Weighted Anderson clusters for the spin-(½, 1) Heisenberg asymmetric sawtooth chain

Each cell n ∈ ℤ has spins aₙ and bₙ of lengths ½ and 1 (ħ = 1), and

H = Σₙ [aₙ·bₙ + 0.5 bₙ·aₙ₊₁ + 2 aₙ·aₙ₊₁].

Bound the ground-state energy per cell, e, by sharing each coupling among its copies in a finite cluster, equally and then optimally.

Gaps come from the printed, rounded bounds.

If the translates of K add up to H, then e is at least K's lowest level. All bounds are verified and rounded outwards. On the consecutive sites a₁, b₁, a₂, equal shares give

K = a₁·b₁ + (1/2) b₁·a₂ + 2 a₁·a₂.

For total spin 1, with a₁ + b₁ of length ½ or 3/2, the matrix is [[−1, −√2/2], [−√2/2, −3/4]]. The sectors of K begin at −1 for total spin 0 (1 multiplet), −(7 + √33)/8 ≈ −1.5931 for 1 (2) and 1.25 for 2 (1). So e ≥ −1.594.

On the consecutive sites a₁, b₁, a₂, b₂, a₃ (written a₁…a₃), equal shares give

K = (1/2) (a₁·b₁ + a₂·b₂) + (1/4) (b₁·a₂ + b₂·a₃) + a₁·a₂ + a₂·a₃.

The sectors of K begin at −1.374 for total spin ½ (6 multiplets), −1.375 for 3/2 (7), −0.934 for 5/2 (4) and 1.25 for 7/2 (1). So e ≥ −1.375.

The lowest multiplet has ⟨a₁·b₁⟩ = −0.89 and ⟨a₂·b₂⟩ = −0.34; ⟨b₁·a₂⟩ = 0.09 and ⟨b₂·a₃⟩ = 0.26; ⟨a₁·a₂⟩ = −0.21 and ⟨a₂·a₃⟩ = −0.64. To first order, moving part of a positive coupling to a copy with a higher mean raises the level, though the joint optimum need not follow this for every copy. Optimizing and rounding gives

K = 0.15 a₁·b₁ + 0.85 a₂·b₂ + 0.15 b₁·a₂ + 0.35 b₂·a₃ + 0.95 a₁·a₂ + 1.05 a₂·a₃.

The sectors of K begin at −1.2722 for total spin ½, −1.264 for 3/2, −1.200 for 5/2 and 1.25 for 7/2. So e ≥ −1.273. This cluster's −1.267 in the table below uses the shares before rounding.

Matrix-product states of bond dimension χ give e ≤ −1.187 (χ = 2), −1.206 (χ = 4), −1.210 (χ = 8), −1.211 (χ = 16) and −1.212 (χ = 32 to 48). For 10 of the 16 clusters tried, picked by their results, the table has the lower bound with equal shares, that level's total spin, and the bound with optimized shares. A gap is the distance to −1.212 as a fraction of |e| ≈ 1.212.

cluster | spins | states | equal shares | total spin | gap | optimized | gap | time
a₁b₁a₂ | 3 | 12 | −1.594 | 1 | 32% | −1.594 | 32% | 0.01 s
a₁…b₂ | 4 | 36 | −1.595 | 1 | 32% | −1.594 | 32% | 0.01 s
a₁…a₃ | 5 | 72 | −1.375 | 3/2 | 13% | −1.267 | 4.5% | 0.03 s
a₁…b₃ | 6 | 216 | −1.363 | 3/2 | 12% | −1.267 | 4.5% | 0.1 s
a₁…a₄ | 7 | 432 | −1.330 | 1 | 9.7% | −1.247 | 2.9% | 0.2 s
a₁…b₄ | 8 | 1296 | −1.310 | 1 | 8.1% | −1.247 | 2.9% | 0.7 s
a₁…a₅ | 9 | 2592 | −1.299 | 3/2 | 7.2% | −1.234 | 1.8% | 1 s
b₁…b₅ | 9 | 3888 | −1.404 | 1 | 16% | −1.247 | 2.9% | 2 s
b₁…a₆ | 10 | 7776 | −1.372 | ½ | 13% | −1.234 | 1.8% | 3 s
a₁…a₆ | 11 | 15552 | −1.282 | 1 | 5.8% | −1.228 | 1.3% | 8 s

So −1.228 ≤ e ≤ −1.212. The lower bound comes from the row a₁…a₆, by a separate certificate that is not printed. Optimized, a₁…a₃ already beats the −1.282 of eleven spins with equal shares. The cluster b₁…b₅, which cuts a₁·b₁, a₁·a₂ on the left and b₅·a₆, a₅·a₆ on the right, leaves an optimized gap of 0.035, which is 1.6 times the 0.022 of a₁…a₅, which cuts b₀·a₁, a₀·a₁ on the left and a₅·b₅, a₅·a₆ on the right. On a₁…a₅ optimizing gains 0.065. With the rest kept equal, reweighting aₙ·bₙ alone recovers 63% of the unrounded gain; bₙ·aₙ₊₁ alone, 6%; aₙ·aₙ₊₁ alone, 56% (separate gains need not add up).

On a₁…a₆, the rounded shares below, listed from left to right, prove e ≥ −1.231. This cluster's −1.228 in the table above uses the shares before rounding. At the optimum, some state of the lowest level gives all copies of a term one mean. The means are uncertified.

term | copies' means at equal shares | new shares | common mean at the optimum | trial state
aₙ·bₙ | −0.84, −0.74, −0.76, −0.78, −0.35 | 0.03, 0.13, 0.26, 0.28, 0.3 | −0.744 | −0.766
bₙ·aₙ₊₁ | 0.45, 0.27, 0.39, 0.09, 0.29 | 0.02, 0.1, 0.13, 0.16, 0.09 | 0.381 | 0.372
aₙ·aₙ₊₁ | −0.38, −0.27, −0.35, −0.20, −0.64 | 0.14, 0.38, 0.57, 0.6, 0.31 | −0.337 | −0.316

Periodic rings have the uncertified energies per cell −1.2294 for 4 cells (below [−1.228, −1.212]), −1.2061 for 5 (above) and −1.2141 for 6 (inside).

With coupling J on aₙ·aₙ₊₁, the cluster a₁…a₃ has these rounded best shares. The upper bounds use χ ≤ 16.

J | equal-share bound | shares of aₙ·bₙ | bₙ·aₙ₊₁ | aₙ·aₙ₊₁ | e ≥ | e ≤
0.5 | −1.214 | 0.1, 0.9 | 0.45, 0.05 | 0.4, 0.1 | −1.097 | −1.084
1 | −1.147 | 0.12, 0.88 | 0.34, 0.16 | 0.5, 0.5 | −1.0666 | −1.0593
3 | −1.840 | 0.05, 0.95 | 0.05, 0.45 | 1.45, 1.55 | −1.682 | −1.569
4 | −2.321 | 0, 1 | 0, 0.5 | 1.9, 2.1 | −2.130 | −1.971